The low levels of He₂H₆⁹⁺ as an eclipsed trigonal dumbbell

Nucleus 1 (charge 2) is at (0,0,0.6); nucleus 2 (charge 2) is at (0,0,−0.6); nuclei 3–5 (charge 1) are at height z = 1.2, 0.72 from the z axis, at azimuths 0°, 120° and 240°; nuclei 6–8 (charge 1) are at height z = −1.2, 0.72 from the z axis, at azimuths 0°, 120° and 240°. They are held fixed. An electron in ℝ³, at distances r₁, …, r₈ from them, has H = −½Δ − 2/r₁ − 2/r₂ − 1/r₃ − … − 1/r₈ in atomic units. Which levels lie below −3.92, and in what order?

Bounds are rounded outwards (lower ones down, upper ones up). Gaps come from the printed bounds.

The point group D₃h makes the sites within {1,2} and {3–8} equivalent. Its 6 symmetry sectors are named here by a function that belongs to each, about the centroid, (s) being the invariant one and φ the azimuth; (x,y) and (xz) are 2-fold. The second level of (s) is called 2(s). One s orbital on each of the 8 sites spans 2×(s), (x,y), 2×(z) and (xz), and the 24 p orbitals span 3×(s), 4×(x,y), 3×(z), 4×(xz), (sin 3φ) and (z sin 3φ).

The table gives the distances Rᵢⱼ and, from their unrounded values, the potential of the other charges Zⱼ and ⟨H⟩ (rounded up) in each nucleus's own 1s orbital.
site | to 1 | to 2 | to 3 | to 4 | to 5 | to 6 | to 7 | to 8 | Σ Zⱼ/Rᵢⱼ | 1s energy
1 | 0 | 1.2 | 0.937 | 0.937 | 0.937 | 1.94 | 1.94 | 1.94 | 6.42 | −8.14
3 | 0.937 | 1.94 | 0 | 1.25 | 1.25 | 2.4 | 2.70 | 2.70 | 5.93 | −5.40

By Birman–Schwinger, the levels below −(2.8)²/2 are as many as the eigenvalues above 2.8 of Σ ZᵢPᵢₙ/n, where Zᵢ is site i's charge and Pᵢₙ projects on its shell n of Sturmians (hydrogen orbitals with exponent 2.8) in the inner product of −½Δ + 3.92. Past shell N, replacing 1/n by 0 can only lower that count, and by 1/(N+1) only raise it. The larger count is finite once 10/(N+1) < 2.8, from N = 3 on. Interval arithmetic gives these numbers of levels in each sector, and of states in all:
N | (s) | (x,y) | (z) | (xz) | others | states | time
2 | ≥1 | ≥0 | ≥1 | ≥0 | ≥0 | ≥2 | 20 ms
3 | 1–6 | 0–4 | 1–5 | 0–3 | 0 | 2–25 | 50 ms
4 | 1–3 | 1–2 | 1–2 | 0–1 | 0 | 4–11 | 60 ms
6 | 3 | 1 | 2 | 1 | 0 | 9 | 0.1 s
So exactly 9 states, not counting spin, lie below −3.92.

Moving the exponent from 2.8 until a count changes encloses each level E.
level | N=4 (0.3 s) | N=8 (0.7 s) | N=13 (8.9 s) | functions | last gap/(−E)
1(s) | [−8.93, −7.77] | [−8.634, −8.545] | [−8.612, −8.591] | 640 | 0.2%
2(s) | [−5.8, −3.9] | [−5.395, −5.318] | [−5.380, −5.369] | 640 | 0.2%
3(s) | [−4.83, −3.34] | [−4.38, −4.26] | [−4.347, −4.328] | 640 | 0.4%
1(x,y) | [−5.73, −4.75] | [−5.518, −5.479] | [−5.5114, −5.5071] | 1089 | 0.08%
1(z) | [−8.11, −6.14] | [−7.68, −7.56] | [−7.647, −7.619] | 640 | 0.4%
2(z) | [−5.32, −2.69] | [−4.53, −4.30] | [−4.467, −4.426] | 640 | 0.9%
1(xz) | [−5.23, −3.33] | [−4.779, −4.685] | [−4.762, −4.751] | 1089 | 0.2%
Of 17 pairs of levels in different sectors, these columns order 7, 16 and 17. N = 13 proves 1(s) < 1(z) < 1(x,y) < 2(s) < 1(xz) < 2(z) < 3(s).

The first excitation, to 1(z), costs between 0.944 and 0.993.

With all lengths times 2, N = 13 gives 1(s) in [−5.317, −5.231], 1(z) in [−5.17, −5.06], 1(x,y) in [−3.505, −3.493], 2(s) in [−3.641, −3.626], 1(xz) in [−3.34, −3.32], 2(z) in [−3.460, −3.401] and 3(s) in [−3.216, −3.131]. So on the way 1(x,y) crosses 2(s) and 1(xz) crosses 2(z).